Closed-walk bounds for the Γ-matrix Kitaev model on a partly bond-decorated Shastry–Sutherland lattice, K = (1, 2)

Spins 3/2, each with five anticommuting Hermitian matrices Γ that square to 1, sit on the infinite Shastry–Sutherland lattice with an extra site on each bond of one kind. Its 2D cell has six sites (A1 to A4, B1, B2), and A2(0,1) is A2 shifted by (0,1) cells. Each cell's twelve bonds form two symmetry classes:
class 1, K₁ = 1: A1–A2, A1–A2(0,1), A1–A3, A1–A3(−1,0), A2–A4, A2–A4(−1,0), A3–A4, A3–A4(0,1) (original bonds, making a connected net)
class 2, K₂ = 2: A1–B1, A2–B2, A3–B2, A4–B1(1,−1) (making three-site paths)
A site uses a different Γ for each of its bonds in H = Σ K ΓᵢΓⱼ. Bound the ground-state energy per site, e, without assuming a flux sector.

Bounds are rounded outwards (lower ones down, upper ones up), and any percentage after “over” down. Gaps come from the printed bounds.

Kitaev's mapping turns H into free Majorana fermions with conserved bond signs uᵢⱼ = −uⱼᵢ = ±1. For the best signs, e = −⟨|ε|⟩/2, averaged over the eigenvalues ε of Mᵢⱼ = iKuᵢⱼ. Row sums show |ε| ≤ 6. The moments μₙ = ⟨εⁿ⟩ count closed walks, and odd loops cancel against their reverses. Let w₁, w₂, w₃, w₄, w₅ be the mean product of iu around these loops, from −1 (π flux) to 1:
w₁: A1–A2–B2–A3, four squares a cell
w₂: A1–A2–A4(−1,0)–A3(−1,0), two squares a cell
w₃: A1–A2–A4–A3, two squares a cell
w₄: A1–A3–B2–A2–A4(−1,0)–A3(−1,0), eight hexagons a cell
w₅: A1–A3–A4–A2–A4(−1,0)–A3(−1,0), eight hexagons a cell
With ΣK² = 8 at A1 and 8 at B1,
  μ₂ = 8
  μ₄ = 104 + (64/3)w₁ + (8/3)w₂ + (8/3)w₃
  μ₆ = 1584 + 704w₁ + 112w₂ + 112w₃ + 64w₄ + 16w₅
  μ₈ = 79208/3 + 18176w₁ + (10208/3)w₂ + 3488w₃ + (9472/3)w₄ + (2752/3)w₅ + 2080v
where −1 ≤ v ≤ 1 averages the 108 further loops a cell that 8 steps can trace.

Cauchy–Schwarz gives e ≥ −√μ₂/2 ≥ −1.4143. An even polynomial that touches t = |ε| from above at 2 and 7/2 uses more:
  29204 + 13605t² − 632t⁴ + 16t⁶ − 37268t = (t − 2)²(2t − 7)²(149 + 44t + 4t²) ≥ 0.
Averaging gives 37268⟨|ε|⟩ ≤ 97660 − (6656/3)w₁ + (320/3)w₂ + (320/3)w₃ + 1024w₄ + 256w₅, which is at most 101372, at w₁ = −1, w₂ = 1, w₃ = 1, w₄ = 1 and w₅ = 1. So e ≥ −25343/18634 > −1.3601.

For a trial sector, take u = 1 along each bond as listed, but −1 on A1–A3 and A3–A4, repeated in every cell. Then w₁ = −1, w₂ = −1, w₃ = 1, w₄ = 1 and w₅ = −1, and this sector has μ₄ = 248/3 and μ₆ = 928. Hölder's inequality gives e ≤ −√(μ₂³/μ₄)/2 ≤ −1.2443, and polynomials under |ε| of degree 8 and 60 give −1.3062 and −1.3357. An uncertified band sum is −1.3359.

Any even polynomial above |ε| on [0, 6] bounds e from below once every loop is given its worst flux. A linear program picks one of each degree, and Sturm's theorem checks it. The last two columns describe the uncertified optimum, and like the gap they use the loop relations.
degree | loop types | e ≥ | with loop relations | relative gap to −1.3357 | touches at t | w₁, w₂, w₃, w₄
2 | 0 | −1.4143 | −1.4143 | 5.9% | 2.8 | –
4 | 3 | −1.3988 | −1.3923 | 4.2% | 2.7, 6.0 | −1, −1, 1
6 | 5 | −1.3576 | −1.3481 | 0.93% | 1.7, 3.4 | −0.99, −0.99, 1, 1
8 | 24 | −1.3576 | −1.3461 | 0.78% | 1.6, 3.4, 6.0 | −1, −1, 1, 1
10 | 98 | −1.3576 | −1.3408 | 0.38% | 1.4, 3.1, 3.9 | −0.99, −0.99, 1, 1
Two loops of type 1 merge into one of type 3, whose sign is their product. That relation requires −2w₁ − w₃ ≤ 1. Without the relations, the optimum at degree 4 has w₁ = −1 and w₃ = −1, which makes the left side 3.

The best lower bound is the table's entry for degree 10 with loop relations, from a separate polynomial that isn't printed. So −1.3408 ≤ e ≤ −1.3357. At degree 10 with the loop relations, w₁ ≥ −0.84 would force e ≥ −1.3354, so over 92% of those squares have π flux; and w₂ ≥ −0.61 would force e ≥ −1.3356, so over 80% of those squares have π flux; and w₃ ≤ 0.68 would force e ≥ −1.3354, so over 84% of those squares have zero flux. Only w₁, w₂ and w₃ were tested in this way.